Sums of squares for a spin-½ chain with XXZ, ZXX and Z terms

Each site n ∈ ℤ has a spin ½, with Pauli matrices Xₙ, Yₙ, Zₙ, and

H = Σₙ [XₙXₙ₊₁Zₙ₊₂ + ZₙXₙ₊₁Xₙ₊₂ − 2 Zₙ].

Bound the ground-state energy per site, e, by writing H as a constant plus squares.

Bounds are rounded outwards (lower ones down, upper ones up). Gaps come from the printed numbers.

Term by term, e ≥ −4. Anticommuting terms do better, with a term shared among its translates where that helps: (0.5X₁X₂Z₃ + 0.5X₂X₃Z₄ − 2Z₂)² = 4.5 and ((1/3)Z₁X₂X₃ + (1/3)Z₂X₃X₄ + (1/3)Z₃X₄X₅)² = 1/3, so e ≥ −√4.5 − √(1/3) ≥ −2.699.

A square A†A has a nonnegative mean, and a Pauli string's lies in [−1, 1]. Write ≃ for equality once summed over translates.
A = 5 − 4Z₂ + 2X₁X₂Z₃ + 2X₂X₃Z₄ has A†A = 49 − 40Z₂ + 20X₁X₂Z₃ + 20X₂X₃Z₄ ≃ 49 − 40Z₁ + 40X₁X₂Z₃.
B = 5 − 4Z₃ + 2Z₁X₂X₃ + 2Z₂X₃X₄ has B†B = 49 − 40Z₃ + 20Z₁X₂X₃ + 20Z₂X₃X₄ ≃ 49 − 40Z₁ + 40Z₁X₂X₃.
The summand of H is then ≃ 0.025 A†A + 0.025 B†B − 2.45, so e ≥ −2.45.

Matrix-product states of bond dimension χ give e ≤ −2.380 (χ = 2), −2.40209 (χ = 4) and −2.40223 (χ = 8 to 32). From its unrounded means, the best has ⟨A†A⟩ = 0.955 and ⟨B†B⟩ = 0.955. With their weights these contribute 0.0239 + 0.0239 = 0.0478, which up to rounding is its excess over −2.45. The best product state found has −2.17732, which puts the correlation energy at about 0.22491. Gaps to −2.40223 below are fractions of that.

A semidefinite program finds the best squares built from all strings, of limited length, in a window of sites, with leftover terms of H bounded by their size:

most factors | most sites spanned | window | strings | e ≥ | gap | time
1 | 1 | 4 | 13 | −4 | 710% | 0.02 s
1 | 1 | 12 | 37 | −4 | 710% | 0.03 s
2 | 2 | 4 | 40 | −2.450 | 21% | 0.03 s
2 | 2 | 10 | 112 | −2.420 | 7.9% | 0.2 s
2 | 3 | 6 | 100 | −2.4095 | 3.2% | 0.1 s
3 | 3 | 4 | 112 | −2.450 | 21% | 0.09 s
3 | 3 | 6 | 208 | −2.40302 | 0.35% | 0.8 s
2 | 3 | 10 | 184 | −2.40731 | 2.3% | 0.6 s
3 | 3 | 8 | 304 | −2.40244 | 0.093% | 4 s
3 | 4 | 6 | 397 | −2.40259 | 0.16% | 4 s

So −2.40244 ≤ e ≤ −2.40223. The lower bound comes from the row (3, 3, 8), by a separate certificate that is not printed.

uncertified mean | best row's optimum | trial state
XₙXₙ₊₁Zₙ₊₂ | −0.338 | −0.338
ZₙXₙ₊₁Xₙ₊₂ | −0.338 | −0.338
Zₙ | 0.863 | 0.863